Anharmonic zero-point energy of singlet FGeCl

In dimensionless normal coordinates q ∈ ℝ³, without rotational and Coriolis terms, model singlet FGeCl by H = Σωᵢ(pᵢ² + qᵢ²)/2 + V₃ + V₄ + 0.006Σqᵢ⁶, with pᵢ = −i∂ᵢ. In cm⁻¹, ω₁ = 653 (Ge–F stretch), ω₂ = 386 (Ge–Cl stretch) and ω₃ = 200 (bend), and

V₃ = −35q₁³ + 7.4q₁²q₂ − 13q₁q₂q₃ + 13q₁q₃² − 17q₂³ − 4.7q₂²q₃ − 5.5q₃³,
V₄ = 2.6q₁⁴ − 0.28q₁²q₂² − 3.9q₁²q₃² + 0.98q₂⁴ − 0.2q₂²q₃² + 0.45q₃⁴.

These are the leading terms, rounded, of a fit to B3LYP/def2-TZVPP gradients, and the sextic wall is added by hand. Bound the lowest eigenvalue E. All claims are about this model, not about experiment.

Bounds, including any figure marked "at least", are rounded outwards (lower ones down, upper ones up), and the threshold for t is rounded up. Widths and percentages come from the printed numbers.

The wall is needed. Without it, the potential along q = t(1, 0, 1) is 426.5t² − 27.5t³ − 0.85t⁴, negative beyond t = 11.5, so a wave packet moved out there has arbitrarily low energy.

The harmonic ground state has energy 619.5, plus ¾(2.6 + 0.98 + 0.45) + ¼(−0.28 − 3.9 − 0.2) = 1.9275 from V₄ and 0.03375 from the wall. So E ≤ 621.46125. At second order, V₃'s mean slopes lower this by 46²/1306 + 21.8²/772 + 10.6²/400 = 2.517, and its three-quantum states by 0.765 (0.469 from q₁³). The result, 618.179, is no bound.

For polynomials Wᵢ(q), ‖(∂ᵢ + Wᵢ)ψ‖² ≥ 0 says that pᵢ² ≥ ∂ᵢWᵢ − Wᵢ². So E ≥ L if the potential plus Σωᵢ(∂ᵢWᵢ − Wᵢ²)/2 − L is a sum of squares. A semidefinite program finds W and a Gram matrix of size 20, which are then made exact and checked. The slack is the distance from L to the best upper bound, 618.223, relative to the 3.24 by which the harmonic state lies above that.

terms in Wᵢ | coefficients | L | slack | time
linear | 12 | 440.5 | 5490% | 100 ms
linear, and qᵢ², qᵢ³ | 18 | 597.6 | 637% | 100 ms
any quadratic (without qᵢ³) | 30 | 590.0 | 871% | 200 ms
cubic in qᵢ and one other mode | 48 | 612.9 | 164% | 200 ms
any cubic | 60 | 618.02 | 6.3% | 200 ms

Ritz's method gives E ≤ 618.966 with up to 2 quanta (10 states), 618.225 with up to 4 quanta (35 states) and 618.223 with up to 6 quanta (84 states). Up to 14 quanta change none of these digits.

The last certificate's largest terms are

W₁ ≈ q₁ − 0.053q₁² − 0.05 + 0.012q₃² − 0.01q₂q₃
W₂ ≈ q₂ − 0.044q₂² − 0.039 − 0.011q₁q₃ + 0.009q₁²
W₃ ≈ 0.999q₃ − 0.037 − 0.027q₃² + 0.026q₁q₃ − 0.012q₁q₂

To first order, −35q₁³ calls for 3·(−35)/1959 = −0.054 as the coefficient of q₁² in W₁; the optimum has −0.053. The dual program is a relaxation: it minimizes the energy over moments of q that obey just these inequalities. The next table gives the fall in L when one Wᵢ alone is kept linear, and uncertified moments for linear W / cubic W / the best Ritz state.

mode | loss | ⟨q⟩ | ⟨q²⟩ | ⟨q⁴⟩
1 (653) | 72 | 0.031 / 0.070 / 0.070 | 0.736 / 0.509 / 0.509 | 66.18 / 0.60 / 0.79
2 (386) | 32 | 0.030 / 0.056 / 0.056 | 0.660 / 0.506 / 0.506 | 27.74 / 0.72 / 0.77
3 (200) | 8.0 | 0.032 / 0.054 / 0.054 | 0.861 / 0.506 / 0.506 | 75.68 / 0.77 / 0.77

Of the first row's slack, the second row (one-mode terms) removes 88%, and the fourth (those and pairs of modes) 97%. For this model of singlet FGeCl, 618.02 ≤ E ≤ 618.223, a width of 0.033% of E. The harmonic value 619.5 is too high by at least 1.2, and the second-order one is not excluded. With the wall raised from 0.006, the same methods give [618.16, 618.30] (width 0.14) at 0.018 and [618.35, 618.55] (width 0.20) at 0.06.

Gaps and ratios use the printed bounds unless stated. Intermediate decimals and uncertified values are each rounded from full precision, but the second-order result uses the printed terms. The final lower bound is the row 'any cubic', and needs its whole certificate, not just the terms printed.